Barta and Temple with polynomials for a linear-plus-quadratic potential in a disc

(a) A particle in the unit disc, with ψ = 0 on the boundary, has H = −∇² + V with V = 30r + 12r² (ħ²/2m = 1). E₀ is its lowest energy with angular momentum ℓ = 1. Enclose E₀.
(b) As in (a), with V = 30r + 20r².

Bounds are rounded outwards (lower ones down, upper ones up), the second level without V is rounded down, and energy variances are rounded up. Gaps and percentages come from the rounded numbers as printed.

(a) Writing ψ = re^(iθ)f(r) makes f a radial function in 4 dimensions, with ∇²f = f″ + 3f′/r and weight r³.

If f > 0 inside, Barta's inequality gives E₀ ≥ inf U, where U = Hf/f.

For f = (1 − r)(1 − 3r/5) = 1 − 8r/5 + 3r²/5, Hf = 24/(5r) − 24/5 + 30r − 36r² − 6r³/5 + 36r⁴/5, and
  r(5 − 3r)(U − 146/5) = 24 − 146r + 1188r²/5 − 30r³ − 36r⁴ = (r − 1/3)²[(1 − r)(90 + 36r) + 207/2] + (121/10)(r − 5/11)² ≥ 0
so E₀ ≥ 146/5 = 29.2.

For f = (1 − r)(1 − 3r/2 + 2r²/3) = 1 − 5r/2 + 13r²/6 − 2r³/3, Hf = 15/(2r) − 52/3 + 40r − 63r² + 35r³ + 6r⁴ − 8r⁵, and
  r(1 − r)(6 − 9r + 4r²)(U − 61/2) = 45 − 287r + 1395r²/2 − 1549r³/2 + 332r⁴ + 36r⁵ − 48r⁶ = (r − 1/2)²[(1 − r)[(1 − r)[(1 − r)(156 + 48r) + 8] + 7/2] + 71/48] + (289/48)(r − 23/34)² ≥ 0
so E₀ ≥ 61/2 = 30.5.

Without V the second level of this sector is j² > 49, with j the second zero of the Bessel function of order 1. As
  V = 30r + 12r² ≥ 0
H's second level is E₁ ≥ 49 = ρ. If E₁ ≥ ρ, then (H − E₀)(H − ρ) ≥ 0, so a state of mean energy η < ρ and variance σ² gives Temple's bounds η − σ²/(ρ − η) ≤ E₀ ≤ η.

For f = 1 − 7r/4 + 3r²/4, (H − 34)f = 21/(4r) − 40 + 179r/2 − 66r² + 3r³/2 + 9r⁴. Averaging over the normalized measure, ⟨rⁿ⟩ = 4/(n + 4). Then
  ‖f‖² = ⟨1 − 7r/2 + 73r²/16 − 21r³/8 + 9r⁴/16⟩ = 1 − 14/5 + 73/24 − 3/2 + 9/32 = 11/480
  (f, (H − 34)f) = ⟨21/(4r) − 787/16 + 2615r/16 − 2021r²/8 + 1473r³/8 − 345r⁴/8 − 117r⁵/8 + 27r⁶/4⟩ = 7 − 787/16 + 523/4 − 2021/12 + 1473/14 − 345/16 − 13/2 + 27/10 = −1/420
  ‖(H − 34)f‖² = ⟨441/(16r²) − 420/r + 10159/4 − 7853r + 13306r² − 23679r³/2 + 7809r⁴/2 + 1413r⁵ − 4743r⁶/4 + 27r⁷ + 81r⁸⟩ = 441/8 − 560 + 10159/4 − 31412/5 + 26612/3 − 47358/7 + 7809/4 + 628 − 4743/10 + 108/11 + 27 = 4447/9240
so η = 34 + (−1/420)/(11/480) = 2610/77 and σ² = (4447/9240)/(11/480) − (8/77)² < 21. Thus E₀ ≥ 2610/77 − 21/(49 − 2610/77) > 32.50.

So 32.50 ≤ E₀ ≤ 33.90, a gap of 8.7% of the kinetic energy (16.1). Numerically (uncertified) E₀ ≈ 33.774. On the same scale the lower bounds 29.20, 30.50 and 32.50 miss it by 28%, 20% and 7.9%, and the upper by 0.78%.

(b) For f = (1 − r)(1 − 3r/5) = 1 − 8r/5 + 3r²/5, Hf = 24/(5r) − 24/5 + 30r − 28r² − 14r³ + 12r⁴, and
  r(5 − 3r)(U − 30) = 24 − 150r + 240r² + 10r³ − 60r⁴ = (r − 1/3)²[(1 − r)(90 + 60r) + 120] + (50/3)(r − 1/5)² ≥ 0
so E₀ ≥ 30.

For f = (1 − r)(1 − 13r/8 + 3r²/4) = 1 − 21r/8 + 19r²/8 − 3r³/4, Hf = 63/(8r) − 19 + 165r/4 − 235r²/4 + 75r³/4 + 25r⁴ − 15r⁵, and
  r(1 − r)(8 − 13r + 6r²)(U − 129/4) = 63 − 410r + 4029r²/4 − 4331r³/4 + 687r⁴/2 + 200r⁵ − 120r⁶ = (r − 4/5)²[(r − 1/2)²[(1 − r)(232 + 120r) + 871/10] + 32(r − 3/4)² + 87/200 + 19r/100] + (91/625 − 76r/625) ≥ 0
so E₀ ≥ 129/4 = 32.25.

As
  V = 30r + 20r² ≥ 0
H's second level is E₁ ≥ 49 = ρ.

For f = 1 − 7r/4 + 3r²/4, (H − 36)f = 21/(4r) − 42 + 93r − 119r²/2 − 25r³/2 + 15r⁴. Averaging over the normalized measure, ⟨rⁿ⟩ = 4/(n + 4). Then
  ‖f‖² = ⟨1 − 7r/2 + 73r²/16 − 21r³/8 + 9r⁴/16⟩ = 1 − 14/5 + 73/24 − 3/2 + 9/32 = 11/480
  (f, (H − 36)f) = ⟨21/(4r) − 819/16 + 2727r/16 − 1015r²/4 + 1291r³/8 − 31r⁴/4 − 285r⁵/8 + 45r⁶/4⟩ = 7 − 819/16 + 2727/20 − 1015/6 + 1291/14 − 31/8 − 95/6 + 9/2 = 1/560
  ‖(H − 36)f‖² = ⟨441/(16r²) − 441/r + 5481/2 − 33747r/4 + 54063r²/4 − 19719r³/2 − 179r⁴/4 + 8555r⁵/2 − 6515r⁶/4 − 375r⁷ + 225r⁸⟩ = 441/8 − 588 + 5481/2 − 33747/5 + 18021/2 − 5634 − 179/8 + 17110/9 − 1303/2 − 1500/11 + 75 = 1183/1980
so η = 36 + (1/560)/(11/480) = 2778/77 and σ² = (1183/1980)/(11/480) − (6/77)² < 26.1. Thus E₀ ≥ 2778/77 − 26.1/(49 − 2778/77) > 34.05.

So 34.05 ≤ E₀ ≤ 36.08, a gap of 12% of the kinetic energy (16.7). Numerically (uncertified) E₀ ≈ 35.818. On the same scale the lower bounds 30.00, 32.25 and 34.05 miss it by 35%, 21% and 11%, and the upper by 1.6%.